A moment bootstrap for the Hubbard model on the plaquette ladder at n = 1

Spin-½ electrons move on an infinite one-dimensional lattice with sites A, B, C and D in each cell. Each cell's bonds, with the far end's cell offset in brackets, are of three types:
  α (in plaquettes): A–B, C–D, with t = 1
  β (in plaquettes): A–C, B–D, with t = 1
  γ (between plaquettes): B–A(1), D–C(1), with t = 0.7
Each site has three bonds.

  H = −Σ_bonds t T_ij + Σ_sites (U/2) q_i²,

with T_ij = Σ_σ (c†_iσ c_jσ + h.c.) and q_i = n_i − 1. Here U = 8. There is n = 1 electron per site, and e is the ground-state energy per site. Which families of operators raise the lower bound on e most?

Bounds on e are rounded outwards (lower ones down, upper ones up). Gaps and percentages come from the rounded bounds.

For any operators O_a, the matrix ⟨O_a† O_b⟩ is positive semidefinite. The expectation values (moments) of a ground state averaged over the symmetries of H, particle–hole included, obey this. So the least energy of all symmetric moments that do, and that have the given density, is a lower bound, which a sum of squares certifies. Sites are named by position, so B1 is site B of cell 1. The equation of motion
  [c↑(A1), H] = −0.7 c↑(B0) + 8(n↓(A1) − ½) c↑(A1) − [c↑(B1) + c↑(C1)]
suggests which O to try.

Positive density matrices on single bonds, kept throughout, give e ≥ −1.3601. At that optimum the amplitudes g = ⟨c†_i↑ c_j↑⟩ around a site have Σg² = 3 × 0.4018² ≈ 0.484, above Pauli's limit ⟨n↑⟩(1 − ⟨n↑⟩) = 0.500 × 0.500 ≈ 0.250. Operators are taken from windows: those of radius 0 to 4, counted in bonds, around the sites B0 A1 hold 2, 6, 10, 14 and 18 sites. Taking as O every c_i and c†_i in the largest window gives −1.0424. That optimum has Σg² = 3 × 0.237² ≈ 0.169. The site is empty, spin up, spin down or doubly occupied with probabilities 0.030, 0.470, 0.470 and 0.030, for which Cauchy–Schwarz allows 0.470(√0.030 + √0.030)² ≈ 0.056, so no state has these moments. Adding b_iσ = (2n_i,−σ − 1)c_iσ gives −0.4981. With windows of radius 0, 1, 2, 3 and 4 this bound is −1.3601, −0.5464, −0.4997, −0.4982 and −0.4981.

Upper bounds come from trial states. Uncorrelated sites, filled at random so as to minimize just the on-site terms, have energy 0. A Hartree–Fock state (local spins up to 0.46, hardly any net spin) gives e ≤ −0.2984. Matrix-product states of bond dimension 16, 40 and 100 give e ≤ −0.3580, −0.3671 and −0.3673. A gap is the distance from a lower bound to −0.3673, relative to the energy 0.3673 gained over the uncorrelated sites.

Each round now tries every remaining family and keeps the best. One-site operators fill the window of radius 3, and the others that of radius 2, which has 12 bonds. Here a pair i, j is a bond; a triple i, j, k is any three connected sites; l is two bonds from i; S is the spin. Adjoints and all spin components are included. The 4-site ρ is the density matrix of the sites A0 B0 D0 A1. A ground state also has ⟨[H, O]⟩ = 0, which is tried for number-conserving O of low degree whose equation needs no new moments. Trials above a size limit were skipped. Each entry is the rise of the rounded lower bound, in percent of the distance 0.1308 from −0.4981 to the upper bound, and 0 stands for anything under 0.05.
family | new moments at first | round 1 | round 2 | round 3 | round 4 | round 5 | round 6
{n_i, n_i², S_i, c†_i c_j} | 160 | 0 | 0 | 0 | 0 | 0 | 0
{c_i c_i, c_i c_j} | 61 | 0 | 0 | 0 | 0 | 0 | 0
q_i c_j | 104 | 12.3 | 0.5 | 0.4 | kept | kept | kept
S_i c_j | 134 | 71.9 | kept | kept | kept | kept | kept
c†_i c_j c_j | 101 | 2.9 | 0.2 | 0.2 | 1.0 | 0.5 | kept
S_i S_j | 57 | 0 | 0 | 0 | 0 | 0 | 0
c†_i c_j c_k | 1251 | 11.3 | not tried | not tried | not tried | not tried | not tried
q_i q_j c_k | 553 | 0 | 0 | 0 | 0.2 | not tried | not tried
q_i c_l | 153 | 1.9 | 0.5 | 0.3 | 1.6 | kept | kept
S_i c_l | 218 | 31.6 | 8.9 | kept | kept | kept | kept
4-site ρ | 456 | 44.3 | 4.0 | 0.2 | 0.8 | 0.4 | not tried
⟨[H, O]⟩ = 0 | 0 | 0 | 0.1 | 0.1 | 0.1 | 0 | 0.2
Once q_i c_j is in, the gain from q_i c_l grows from 0.3% to 1.6%. Once q_i c_j is in, the gain from c†_i c_j c_j grows from 0.2% to 1.0%. Most of what 4-site ρ offered in round 1 is also supplied by S_i c_j. Most of what S_i c_l offered in round 1 is also supplied by S_i c_j.

In the ladder each row adds to those above it. The last columns are some uncertified means at one optimum. Sums and limits use their unrounded values.
added | moments | largest matrix | seconds for this solve alone | lower bound | gap | q_i² | T_ij on α | T_ij on β | T_ij on γ | S_i·S_j on γ | Σg² | its Cauchy–Schwarz limit
bonds only | 19 | 4 | <0.1 | −1.3601 | 270% | 0.202 | 1.607 | 1.607 | 1.607 | −0.598 | 0.484 | 0.161
c_i | 30 | 18 | <0.1 | −1.0424 | 184% | 0.060 | 0.950 | 0.950 | 0.950 | −0.705 | 0.169 | 0.056
b_i | 57 | 36 | <0.1 | −0.4981 | 36% | 0.084 | 0.686 | 0.654 | 0.474 | −0.431 | 0.070 | 0.077
S_i c_j | 191 | 60 | 0.1 | −0.4040 | 10% | 0.084 | 0.623 | 0.559 | 0.423 | −0.279 | 0.055 | 0.077
S_i c_l | 497 | 88 | 0.4 | −0.3924 | 6.8% | 0.082 | 0.619 | 0.538 | 0.404 | −0.258 | 0.052 | 0.075
q_i c_j | 708 | 112 | 0.8 | −0.3919 | 6.7% | 0.082 | 0.617 | 0.538 | 0.402 | −0.258 | 0.052 | 0.075
q_i c_l | 1037 | 140 | 1 | −0.3898 | 6.1% | 0.081 | 0.613 | 0.536 | 0.395 | −0.258 | 0.051 | 0.074
c†_i c_j c_j | 1355 | 164 | 2 | −0.3891 | 5.9% | 0.081 | 0.611 | 0.539 | 0.390 | −0.256 | 0.051 | 0.074
⟨[H, O]⟩ = 0 | 1355 | 164 | 2 | −0.3889 | 5.9% | 0.082 | 0.616 | 0.543 | 0.392 | −0.255 | 0.052 | 0.075
A spin with three neighbours has Σ_j S_i·S_j ≥ −1.25. In the row 'b_i', a site holds a spin with probability 0.916, which allows −1.145, yet the sum is −1.470. The later rows respect this to 0.01.

From the bound −0.3889 after round 6, leaving out c_i costs 0.1146; b_i costs 0.1007; S_i c_j costs 0.0407; S_i c_l costs 0.0099; q_i c_j costs 0.0027; q_i c_l costs 0.0014; c†_i c_j c_j costs 0.0009; ⟨[H, O]⟩ = 0 costs 0.0002.

The gap 0.0216 of the best bound splits among the terms of H by the difference of their uncertified means:
term | coefficient per site | mean in the bound | in the best trial state | part of the gap
q_i² | 4 | 0.0820 | 0.0743 | −0.031
T_ij on α bonds | −0.5 | 0.6161 | 0.5870 | 0.015
T_ij on β bonds | −0.5 | 0.5429 | 0.5544 | −0.006
T_ij on γ bonds | −0.35 | 0.3921 | 0.2678 | 0.044

Result: −0.3889 ≤ e ≤ −0.3673, a gap of 5.9%. The best mean-field energy found, −0.2984, is too high by 0.0689 to 0.0905.